Lower bounds from smaller clusters, for charges (−3, −3, +4, +3) of masses (10, 10, 1.5, 1) in a plane

Four point charges move in a continuous plane, with H = Σ pᵢ²/2mᵢ + Σᵢ<ⱼ qᵢqⱼ/rᵢⱼ and ħ = 1. Particles 1 to 4 have charges −3, −3, +4, +3 and masses 10, 10, 1.5, 1. E is the bottom of the spectrum, at zero total momentum, with identical particles symmetric in space. Labels such as 13 name groups of particles. Bound E by splitting H.

Bounds are rounded outwards (lower ones down, upper ones up). Gaps, and percentages of them, come from the printed numbers.

If H is split into pieces, E is at least the sum of their ground energies. An attraction −g/r with kinetic energy νk²/2, where the momentum k is conjugate to the separation, has the ground energy −2g²/ν. An isolated pair has ν = 1/mᵢ + 1/mⱼ:
attracting pairs | g | ν | energy alone
13, 23 | 12 | 23/30 | −375.7
14, 24 | 9 | 1.1 | −147.3

Drop the repulsions (12, 34) and divide each particle's kinetic energy equally among its attractions. Rounded down, the pairs get ν₁₃ = ν₂₃ = 0.3833; ν₁₄ = ν₂₄ = 0.55, so E ≥ −2[2 × 144/0.3833 + 2 × 81/0.55] ≥ −2091.9. Better, particle 1 gives all to 13; 2 gives all to 23; 3 gives 0.5 to 13 and 0.5 to 23; 4 gives 0.5 to 14 and 0.5 to 24. Then ν₁₃ = ν₂₃ = 13/30; ν₁₄ = ν₂₄ = 0.5, and E ≥ −2[2 × 144/(13/30) + 2 × 81/0.5] ≥ −1977.3.

At zero total momentum p₁ can be eliminated, and any combination Σcₙpₙ with cⱼ − cᵢ = 1 (and c₁ = 0) is conjugate to the separation of i and j. A semidefinite program picks
k₁₃ = 0.387p₂ + p₃ + 0.229p₄, ν₁₃ = 0.548
k₁₄ = 0.169p₂ + 0.1p₃ + p₄, ν₁₄ = 0.623
k₂₃ = −0.387p₂ + 0.613p₃ − 0.157p₄, ν₂₃ = 0.548
k₂₄ = −0.169p₂ − 0.069p₃ + 0.831p₄, ν₂₄ = 0.623
To three decimals, Σνk² is 0.2p₂² + 0.763p₃² + 1.095p₄² + 0.2p₂·p₃ + 0.199p₂·p₄ + 0.199p₃·p₄, and twice the kinetic energy is 0.2p₂² + 0.767p₃² + 1.1p₄² + 0.2p₂·p₃ + 0.2p₂·p₄ + 0.2p₃·p₄. Unrounded, the latter minus the former is positive semidefinite. So E ≥ −2[2 × 144/0.548 + 2 × 81/0.623] ≥ −1571.2.

A triple can also keep part of a repulsion. Each takes a positive part of the kinetic form, which fixes its three ν (rounded here, with their shares of the isolated values; the rest of each is spent in triples that lack that pair). Its energy is at least inf (hφ)/φ for its Hamiltonian h and any φ > 0 (Barta). Here log φ is a polynomial of 255 terms in compactified distances, and Bernstein expansions verify the infimum. With optimized shares:
134 (and likewise 234): potential −4.08/r₁₃ − 6.48/r₁₄ + 6/r₃₄, with ν₁₃ = 0.2097 (27%), ν₁₄ = 0.4808 (44%), ν₃₄ = 0.3019 (18%). Its pair 14 alone would have −174.7, and the triple is above −177.34.
123: potential −7.92/r₁₃ − 7.92/r₂₃ + 8.1/r₁₂, with ν₁₃ = 0.5101 (67%), ν₂₃ = 0.5101 (67%), ν₁₂ = 0.0368 (18%). Its pair 13 alone would have −245.9, and the triple is above −309.96.
124: potential −2.52/r₁₄ − 2.52/r₂₄ + 0.9/r₁₂, with ν₁₄ = 0.3633 (33%), ν₂₄ = 0.3633 (33%), ν₁₂ = 0.0051 (2.6%). Its pair 14 alone would have −34.96, and the triple is above −76.12.
So E ≥ −2 × 177.34 − 309.96 − 76.12 ≥ −740.8.

From above, 200 correlated Gaussians give E ≤ −623.3, in ball arithmetic. Relative to that energy:
pieces | E ≥ | gap | seconds
pairs, equal shares | −2091.9 | 236% | –
pairs, tuned shares | −1977.3 | 217% | –
pairs, mixed momenta | −1571.2 | 152% | 0.01
triples | −740.8 | 19% | 110
Thus −740.8 ≤ E ≤ −623.3, from the row for triples. Triples close 88% of the gap that pairs leave.

The rest is uncertified. The triples' own trial energies add up to −732.1, so up to about 7.4% of their gap comes from bounding them, and the rest from the splitting. With the repulsions dropped, the best triples would give about −1470. In the Gaussian state the repulsion is 259 (12) and 235 (34), or 52% of the pairs' gap of 947.9. Each triple's mean in that state exceeds its bound. The last column is the loss, relative to |E|, of the best splitting without that triple and its copies.
triple | mean | excess, over all copies | loss without it
134 (×2) | −136.13 | 82.42 | 36%
123 | −288.72 | 21.24 | 50%
124 | −62.34 | 13.78 | 1.4%

The relaxations' optimal ⟨1/r⟩, beside the Gaussian state's:
pairs | coupling | pairs' optimum | triples' optimum | Gaussians
12 | +9 | dropped | 24 | 28.8
13, 23 | −12 | 87.6 | 51 | 52.7
14, 24 | −9 | 57.8 | 34 | 26.5
34 | +12 | dropped | 13 | 19.6